Bounds on the addition energy of a hexagonal antiprism in the extended Hubbard model

The 12 sites have one orbital each, and the 24 bonds are 1–2–…–12, 1–3, 1–11, 1–12, 2–4, 2–12, 3–5, 4–6, 5–7, 6–8, 7–9, 8–10, 9–11 and 10–12. The Hamiltonian is H = −t Σ hᵢⱼ + U Σ nᵢ↑nᵢ↓ + V Σ (nᵢ − 1)(nⱼ − 1), where hᵢⱼ = Σσ (c†ᵢσ cⱼσ + h.c.) hops along a bond. Here t = −1, U = 12 and V = 1.5 on the bonds, so energies are in units of |t|.

E(N) is the lowest energy of this finite lattice model with N electrons and any spin. We bound Δ = E(7) + E(5) − 2E(6).

Bounds are rounded outwards (lower ones down, upper ones up, after a tiny safety margin that can shift even round values). Differences and percentages come from the printed numbers.

The one-electron levels are −2 (four times), −0.732 (twice), 0 (three times), 2.732 (twice) and 4, so six free electrons leave an open shell, with six in the four orbitals at −2. The interaction alone is least for occupations such as 110100100100, 110011001100 and 111011001100, with 5, 6 and 7 electrons.

energy | N = 5 | N = 6 | N = 7 | second difference
free electrons | −10.000 | −12.000 | −14.000 | 0.000
least interaction energy | 9 | 4.5 | 3 | 3
best determinant found (upper bounds) | 2.120 | −1.943 | −5.080 | 0.926
Lanczos vector (upper bounds) | 1.372 | −3.112 | −6.117 | 1.479

The Lanczos vectors have spins 3/2, 0 and 1/2. To prove Δ > 0, lower bounds on E(5) and E(7) must add up to more than 2×(−3.112) = −6.224. For each N we minimize ⟨H⟩ over moments for which ⟨A†B⟩ is a positive semidefinite matrix and ⟨A†(Σnᵢ − N)⟩ = 0, averaging over the 24 permutations of the sites that preserve H, and verify the dual solution in interval arithmetic. For N = 5 and 7 every multiplet has a member with total Sᶻ = ½, so that is fixed too. Rung 0 draws A and B from 1, cᵢσ, nᵢ, nᵢ↑nᵢ↓, cᵢ↑cᵢ↓ and the spins Sᵢ, and each later rung adds a family, all together with adjoints, spin-rotated images and i ↔ j.

rung | added | most moments | seconds | E(5) ≥ | E(6) ≥ | E(7) ≥ | Δ ≥ | Δ ≤
0 | – | 63 | 0.3 | −2.126 | −7.501 | −12.126 | −8.028 | 10.257
1 | nᵢ↓cᵢ↑ on the 12 sites | 87 | 0.3 | −2.126 | −7.501 | −10.752 | −6.654 | 10.257
2 | c†c and cc on all 66 pairs (the D, Q and G conditions) | 814 | 38 | 0.668 | −4.014 | −7.540 | −0.648 | 3.283
3 | Sᶻᵢcⱼ↑ + S⁻ᵢcⱼ↓ on the 24 bonds | 959 | 34 | 0.668 | −4.014 | −7.530 | −0.638 | 3.283
4 | nᵢcⱼ↑ on the 24 bonds | 1239 | 34 | 0.668 | −4.011 | −7.455 | −0.563 | 3.277
5 | c†ⱼ↓cᵢ↑cᵢ↓ on the 24 bonds | 1653 | 65 | 0.669 | −3.997 | −7.415 | −0.522 | 3.249

No rung decides the sign of Δ, which the trial states put at 1.479. The last brackets on the three energies are 0.703, 0.885 and 1.298 wide, which makes that on Δ 3.771 wide, or 255% of the trial states' |Δ|.

Rung 5 gives these bounds when it is told less about the sector.

rung 5 with | E(5) ≥ | E(6) ≥ | E(7) ≥ | Δ ≥ | Δ ≤
no condition on Sᶻ | 0.633 | −3.997 | −7.473 | −0.616 | 3.249
only ⟨Σnᵢ⟩ = N | 0.606 | −4.036 | −7.491 | −0.661 | 3.327

These are some of the last rung's uncertified moments, with the symmetry-averaged trial states' in brackets.

moment | N = 5 | N = 6 | N = 7
⟨n₁⟩ | 0.417 (0.417) | 0.500 (0.500) | 0.583 (0.583)
Σ⟨nᵢ↑nᵢ↓⟩ | 0.004 (0.015) | 0.012 (0.030) | 0.035 (0.067)

Around other electron numbers, rung 5 gives:

N | E(N) ≥ | E(N) ≤ | Δ ≥ | trial Δ | Δ ≤
2 | 20.079 | 20.080 | – | – | –
3 | 12.841 | 12.921 | 0.506 | 0.699 | 0.859
4 | 6.269 | 6.461 | 0.588 | 1.371 | 1.755
5 | 0.669 | 1.372 | −0.472 | 0.605 | 2.011
6 | −3.997 | −3.112 | −0.522 | 1.479 | 3.249
7 | −7.415 | −6.117 | −1.560 | 0.671 | 3.267
8 | −9.797 | −8.451 | −1.345 | 1.301 | 3.993
9 | −10.832 | −9.484 | −1.256 | 1.826 | 4.522
10 | −10.427 | −8.691 | – | – | –